Cutting a C₂₀H₁₄ dication with four hexagons into fragments: lower bounds in the Hubbard model

The neutral parent is C₂₀H₁₄, with the SMILES C=CC1=CC=C2C3=CC=CC(=C)C3=CC3=C2C1=CC=C3. Its 20 carbons, numbered in that order, have one π orbital each, and the 23 bonds are 1–2–…–12, 13–14–…–20, 3–17, 6–16, 7–13, 11–13 and 15–20. The Hamiltonian is H = −Σ tᵢⱼhᵢⱼ + U Σ nᵢ↑nᵢ↓, where hᵢⱼ = Σσ (c†ᵢσ cⱼσ + h.c.) hops along a bond. The hopping tᵢⱼ is 1.1 on 1–2, 7–8, 9–10, 11–12 and 13–14, 0.9 on 2–3, 6–7, 7–13, 8–9, 10–11, 11–13 and 14–15, and 1 on the other bonds, with U = 3.

We bound E₀, the lowest energy of this finite lattice model with 18 π electrons, using interacting pieces of at most six atoms.

Bounds are rounded outwards (lower ones down, upper ones up, after a tiny safety margin that can shift even round values), unless marked “about”. Gaps and percentages come from the printed numbers.

From above, the best determinant found, which breaks spin symmetry with |n↑ − n↓| up to 0.64, gives −14.805 and a matrix-product state of bond dimension 300 gives E₀ ≤ −17.322, with a hopping energy of −24.1. For a lower bound, put xᵢ = nᵢ − 1 and qᵢ = xᵢ²/2. Since Σxᵢ = −2, the on-site terms equal 3Σqᵢ − 3, and any multiple μ(Σxᵢ + 2) can be subtracted. If H is cut into pieces, E₀ is at least the sum of their lowest eigenvalues, each taken over all electron numbers N and spins S (Anderson's bound).

Start with the bonds. Each term is shared equally among those of the 23 pieces that contain it. Here μ = −2.4, which leaves a constant of 1.8. Like pieces share a row.

piece | how many | N, S | energy ≥
−1.1h₁₂ + 3q₁ + 1.5q₂ + 2.4x₁ + 1.2x₂ | 1 | 1, 1/2 | −1.798
−0.9h₂₃ + 1.5q₂ + q₃ + 1.2x₂ + 0.8x₃ | 3 | 2, 0 | −1.302
−h₃₄ + q₃ + 1.5q₄ + 0.8x₃ + 1.2x₄ | 4 | 2, 0 | −1.492
−h₃,₁₇ + q₃ + q₁₇ + 0.8(x₃ + x₁₇) | 4 | 2, 0 | −1.562
−h₄₅ + 1.5(q₄ + q₅) + 1.2(x₄ + x₅) | 3 | 1, 1/2 | −1.451
−0.9h₆₇ + q₆ + q₇ + 0.8(x₆ + x₇) | 3 | 2, 0 | −1.369
−1.1h₇₈ + q₇ + 1.5q₈ + 0.8x₇ + 1.2x₈ | 2 | 2, 0 | −1.683
−0.9h₈₉ + 1.5(q₈ + q₉) + 1.2(x₈ + x₉) | 1 | 1, 1/2 | −1.351
−1.1h₉,₁₀ + 1.5(q₉ + q₁₀) + 1.2(x₉ + x₁₀) | 1 | 2, 0 | −1.575
−1.1h₁₁,₁₂ + q₁₁ + 3q₁₂ + 0.8x₁₁ + 2.4x₁₂ | 1 | 1, 1/2 | −1.741

So E₀ ≥ 1.8 − 1.798 − 3×1.302 − 4×1.492 − 4×1.562 − 3×1.451 − 3×1.369 − 2×1.683 − 1.351 − 1.575 − 1.741 = −32.613. The pieces' ground states disagree: ⟨q₉⟩ is 0.169 in {9, 10} but 0.250 in {8, 9} (the trial state has 0.161). Moving a little of a term to the piece where it contributes the higher energy raises the sum.

The next table tunes the shares, then adds a free-electron piece that spans the whole graph (its minimum is −Σ|one-electron levels|), and then lets overlapping pieces trade terms Sᵢ·Sⱼ, xᵢxⱼ and longer hops that cancel in the sum. Each entry has its own tuned μ. A piece that lies inside a larger one is dropped. A linking piece is a bond that those rings miss, with its neighbours if that makes at most six.

pieces | how many | atoms in each | equal | tuned | free piece | trades | gap/hopping energy | seconds
bonds | 23 | 2 | −32.38 | −32.05 | −23.65 | −23.65 | 26% | 4.7
stars (an atom and its neighbours) | 18 | 3–4 | −21.60 | −20.16 | −20.13 | −19.74 | 10% | 11
connected triples | 34 | 3 | −24.16 | −22.92 | −21.39 | −20.82 | 15% | 19
hexagons with linking pieces | 6 | 4–6 | −20.40 | −19.80 | −19.47 | −19.15 | 7.6% | 20
connected sets of four | 59 | 4 | −23.83 | −19.78 | −19.76 | −19.31 | 8.2% | 180
bonds with all their neighbours | 21 | 4–6 | −21.56 | −19.38 | −19.38 | −18.68 | 5.6% | 130

For the bonds with all their neighbours, the three steps remove 51%, 0% and 17% of the equal shares' gap. Without the free piece, the tuned bonds do worse than simply dropping U, which gives about −26.80.

Here is a whole certificate on the hexagons with linking pieces, with the shares from the column “free piece” rounded. Here μ = −1.05, which leaves a constant of −0.9. A piece's slack is its mean in the trial state less its bound.

piece | copies | N, S | energy ≥ | slack
−1.1h₁₂ − 0.85h₂₃ − 0.4(h₃₄ + h₃,₁₇) + 3(q₁ + q₂) + 2q₃ + 0.5(q₄ + q₁₇) + 1.05(x₁ + x₂) + 0.5x₃ + 0.1x₄ + 0.05x₁₇ | 1 | 5, 1/2 | −2.163 | 0.193
−0.55h₃₄ − 0.35h₃,₁₇ − 0.95h₄₅ − 0.7h₅₆ − 0.4h₆,₁₆ − 0.25h₁₆,₁₇ + q₃ + 2.5q₄ + 3q₅ + 2.1q₆ + 0.9q₁₆ + 0.85q₁₇ + 0.5x₃ + 0.9x₄ + x₅ + 0.55x₆ + 0.35x₁₆ + 0.3x₁₇ | 1 | 5, 1/2 | −2.331 | 0.295
−0.25h₆₇ − 0.2h₆,₁₆ − 0.35h₇,₁₃ − 0.9h₁₃,₁₄ − 0.65h₁₄,₁₅ − 0.3h₁₅,₁₆ + 0.9q₆ + 1.05q₇ + 2.2q₁₃ + 3q₁₄ + 1.2q₁₅ + 0.75q₁₆ + 0.35(x₆ + x₇) + 0.75x₁₃ + x₁₄ + 0.3x₁₅ + 0.25x₁₆ | 1 | 6, 0 | −1.892 | 0.422
−0.7h₇₈ − 0.25h₇,₁₃ − 0.85h₈₉ − 1.1h₉,₁₀ − 0.35h₁₀,₁₁ − 0.2h₁₁,₁₃ + 1.95q₇ + 3(q₈ + q₉) + 2.85q₁₀ + 0.45q₁₁ + 0.55q₁₃ + 0.6x₇ + x₈ + 1.05(x₉ + x₁₀) + 0.2(x₁₁ + x₁₃) | 1 | 5, 1/2 | −2.557 | 0.251
−0.55h₁₀,₁₁ − 1.05h₁₁,₁₂ − 0.6h₁₁,₁₃ + 0.15q₁₀ + 2.55q₁₁ + 3q₁₂ + 0.25q₁₃ + 0.8x₁₁ + 1.05x₁₂ | 1 | 3, 1/2 | −1.752 | 0.145
−0.45(h₁₅,₁₆ + h₁₆,₁₇) − 0.8h₁₅,₂₀ − 0.75h₁₇,₁₈ − 0.95h₁₈,₁₉ − h₁₉,₂₀ + 1.8q₁₅ + 1.35q₁₆ + 1.65q₁₇ + 3(q₁₈ + q₁₉ + q₂₀) + 0.65(x₁₅ + x₁₇) + 0.35x₁₆ + 1.05x₁₈ + x₁₉ + x₂₀ | 1 | 6, 0 | −3.213 | 0.335
−0.05(h₂₃ + h₃₄ + h₄₅ + h₈₉ + h₁₁,₁₂ + h₁₈,₁₉) − 0.25(h₃,₁₇ + h₁₄,₁₅ + h₁₅,₁₆ + h₁₇,₁₈) − 0.3(h₅₆ + h₇,₁₃ + h₁₆,₁₇) − 0.65h₆₇ − 0.4(h₆,₁₆ + h₇₈) − 0.1h₁₁,₁₃ − 0.2(h₁₃,₁₄ + h₁₅,₂₀) + 0.05(x₃ + x₄ + x₅ + x₈ + x₁₁ + x₁₄ + x₁₇ + x₁₉ + x₂₀) + 0.15x₆ + 0.1(x₇ + x₁₃ + x₁₅ + x₁₆) | 1 | free | −4.765 | 0.609

So E₀ ≥ −0.9 − 2.163 − 2.331 − 1.892 − 2.557 − 1.752 − 3.213 − 4.765 = −19.573. The slacks add up to 2.250, which is this certificate's gap up to rounding, and 27% of that lies in the free piece. The best entry in the table of all the cuts gives −18.68 ≤ E₀ ≤ −17.322.